9 particles with the screened vortex repulsion K₀(2r) in a periodic 2D cell

9 identical classical particles lie in a periodic cell of area 9, which is a 1 : √3 rectangle. They and their images interact by v(r) = K₀(2r). Enclose e₀, the least value of the energy per particle e.

Bounds, including those on the frustration, are rounded outwards (lower ones down, upper ones up). Gaps come from the printed bounds.

The edges are 2.28, 3.948, and the wave exp(2πik·x) with indices (n₁ n₂) has k² = q/15.588, where q = 3n₁² + n₂². Take Ewald's split v = s + w with s = ∫ exp(−τr²) exp(−1/τ) dτ/(2τ) over τ > π, and let a hat denote the Fourier transform. Then e = b + ½ Σ s(r) + ½ Σ m ŵ(k). The first sum is over a particle's partners and images, averaged over particles, and the second over k ≠ 0, with m = |Σ exp(2πik·x)|²/81. The constant is b = [ŵ(0) − w(0)]/2 = 0.35573. Both sums are nonnegative, so e₀ ≥ 0.3557.

A Bravais lattice fits if its reciprocal basis has integer indices with determinant ±9. The best found are:
basis | q | first three r (partners) | ½ Σ s | ½ Σ m ŵ | e, at most
(2 −1) (1 4) | 13, 19 | 0.913 (2), 1.104 (2), 1.34 (2) | 0.01028 | 0.01117 | 0.3772
(1 3) (2 −3) | 12, 21 | 0.877 (2), 1.161 (2), 1.316 (2) | 0.01217 | 0.01329 | 0.3812
(0 3) (3 1) | 9, 28 | 0.76 (2), 1.34 (2), 1.41 (2) | 0.0253 | 0.0282 | 0.4093
(0 3) (3 0) | 9, 27 | 0.76 (2), 1.316 (2), 1.52 (6) | 0.0253 | 0.0282 | 0.4093
The best of 304 numerical descents is lower by 0.0013. Its fractional coordinates are about (0 0), (0.03 0.51), (0.18 0.74), (0.22 0.25), (0.45 0.92), (0.48 0.51), (0.61 0.12), (0.74 0.73), (0.77 0.33). A particle's nearest partners average 0.44 at 0.89, 0.44 at 0.93, 0.67 at 0.97–0.98, 0.89 at 1.02, 0.22 at 1.05 and 0.44 at 1.07, and its verified energy gives e₀ ≤ 0.3759.

Following Delsarte and Yudin, move a function g(x) = Σ g_k cos(2πk·x)/9 from the first sum to the second. Both stay nonnegative if g lies below s summed over images and g_k ≥ −ŵ(k), and the bound rises by [g₀ − g(0)]/2. Linear programs find g, and Taylor bounds on boxes prove the inequality. Gaps are relative to the 0.0202 between b and the upper bound. Unused waves have g_k = 0, so their ½ Σ m ŵ is dropped, which is listed for the best trial on the same scale. The relaxed (dual) optimum can give an unused wave an impossible m ≤ −0.002, and the first with k² < 5.5 is named.
q up to | waves | lower bound | gap | dropped | violated | seconds
4 | 10 | 0.3588 | 85% | 47% | m(1 2) = −0.43 | 0.2
9 | 16 | 0.3622 | 68% | 46% | m(1 3) = −0.20 | 0.2
16 | 32 | 0.3689 | 35% | 6.3% | m(1 5) = −0.43 | 0.1
31 | 60 | 0.3712 | 23% | under 0.1% | m(0 6) = −0.092 | 0.2
52 | 102 | 0.3715 | 22% | under 0.1% | m(0 8) = −0.018 | 0.1
76 | 142 | 0.3715 | 22% | under 0.1% | m(1 9) = −0.063 | 0.1
So 0.3715 ≤ e₀ ≤ 0.3759.

Some waves of the best certificate, with m averaged over those related by symmetry (uncertified; 0 means zero within the solvers' tolerance):
indices | number | q | k | ŵ | ŵ + g_k | m, relaxed | m, trial
(0 1) | 2 | 1 | 0.253 | 0.572 | 0.591 | 0 | 3×10⁻⁵
(1 0) | 2 | 3 | 0.439 | 0.215 | 0.222 | 0 | 0.0002
(0 2) | 2 | 4 | 0.507 | 0.144 | 0.148 | 0 | 1×10⁻⁵
(1 1) | 4 | 4 | 0.507 | 0.144 | 0.146 | 0 | 0.0048
(1 2) | 4 | 7 | 0.670 | 0.0513 | 0.0457 | 0 | 0.00043
(0 3) | 2 | 9 | 0.760 | 0.0278 | 0.0225 | 0 | 0.00076
(1 3) | 4 | 12 | 0.877 | 0.0118 | 0.00543 | 0 | 0.091
(2 0) | 2 | 12 | 0.877 | 0.0118 | 0.00392 | 0 | 0.033
(2 1) | 4 | 13 | 0.913 | 0.00901 | 0.00222 | 0 | 0.0078
(0 4) | 2 | 16 | 1.013 | 0.00408 | 0 | 0.37 | 0.19
(2 2) | 4 | 16 | 1.013 | 0.00408 | 0 | 0.66 | 0.56
(1 4) | 4 | 19 | 1.104 | 0.00191 | 0 | 0.060 | 0.17
(2 3) | 4 | 21 | 1.161 | 0.00116 | 0 | 0.35 | 0.15
(0 5) | 2 | 25 | 1.266 | 0.000440 | 0 | 0.61 | 0.33
(3 0) | 2 | 27 | 1.316 | 0.000274 | 0 | 0.025 | 0.044
Over all waves, and from unrounded values, the trial's ½ Σ (ŵ + g_k) m is 75% of the gap, with 33% from (1 1), and its pairs' s − g is the rest.

The infinite triangular crystal has e = 0.36994. This cell provably frustrates it, by between 0.0015 and 0.0060 per particle.